7 repelling beads joined by 10 springs

Classical beads a to g move in a plane. Each of the springs ab, ac, ad, bc, bd, be, bf, bg, cd, ef has the energy r²/2, and each of the 21 pairs of beads adds −ln r, r being their distance. Springs can cross. Enclose the lowest energy E₀.

Bounds are rounded outwards (lower ones down, upper ones up), the best c down, and energies in other dimensions up. Unless stated otherwise, gaps come from the printed bounds, and shares of the gap are rounded so that they add up.

For any w > 0, −ln r ≥ m(w) − wr²/2 with m = (1 + ln w)/2, and equality at w = 1/r². Giving each pair a weight w leaves Σ m(w) plus a quadratic form in the positions, with the matrix Ω = L − L(w), where L is the springs' graph Laplacian and L(w) that of the weights. So Ω ⪰ 0 proves E₀ ≥ Σ m(w).

Equal weights. The degrees are 3, 6, 3, 3, 2, 2, 1, and det(λ − L) = λ(λ − 1)²(λ − 3)(λ − 4)²(λ − 7). Its lowest nonzero root, 1, must cover the eigenvalue 7w of L(w), so w = 0.1428 (rounded down) and E₀ ≥ −9.94.

Paths. There are 10, 11 pairs at graph distances D = 1, 2. Try w = c/D². By Cauchy–Schwarz a pair's r² is at most D times the sum of r² along a shortest path, so it loads each spring there by c/D, shared equally among such paths. The loads, divided by c, are
bg: 1 + 5/2 = 3.5
be bf: 1 + 4/2 = 3
ab bc bd: 1 + 3/2 = 2.5
ac ad cd ef: 1
Loads up to 1 keep Ω ⪰ 0, so c ≈ 0.2857. The unrounded c gives m ≈ −0.1264, −0.8195 and E₀ ≥ −10.28. Testing Ω directly allows c = 0.4, for −6.75.

Free weights. E is convex in the Gram matrix of the beads, so its minimum in 6 dimensions is easy to find, and its unrounded distances give the best w, here rounded down.
pairs | D | r | w | m | r in 2D
ab bc bd | 1 | 1.560 | 0.41 | 0.0542 | 1.38–1.92
ac ad cd | 1 | 0.958 | 1.08 | 0.5385 | 0.82–1.05
be bf | 1 | 1.764 | 0.321 | −0.0682 | 1.77–1.79
bg | 1 | 1.957 | 0.261 | −0.1716 | 1.96
ef | 1 | 0.945 | 1.11 | 0.5522 | 0.91
ae af ce cf de df | 2 | 3.109 | 0.103 | −0.6365 | 2.61–3.64
ag cg dg | 2 | 2.979 | 0.112 | −0.5946 | 2.49–3.31
eg fg | 2 | 2.776 | 0.129 | −0.5240 | 2.44–3.09
Ω has the diagonal 0.112, 3.867, 0.112, 0.112, 0.131, 0.131, 0.145, and exact elimination finds only the positive pivots 0.112, 0.759, 0.02, 0.005, 0.01, 0.003. So E₀ ≥ −4.63. Weights of 14 digits (<0.01 s) give −4.58, and with the best of 150 descents in 2D,
−4.58 ≤ E₀ ≤ −4.31.

Relative to the spring energy, which the virial theorem fixes at 10.5, the gap is 54% with equal weights, 57% with paths, 23% with the best c and 2.6% with free weights. The relaxed optimum spans 5 dimensions (numerically), with Σx² = 11.3, 4.62, 0.459, 0.459, 0.447 along its principal axes. The trial has Σx² = 12.1, 5.54. Of the gap, from unrounded values, 0.1% is the quadratic form Ω, and the tangents lose 99.9%, led by the rows of ab (28.4%), ae (24.6%) and ac (19.0%). The best energies found in 1D (−1.77) and in 3D (−4.55) obey the same bound.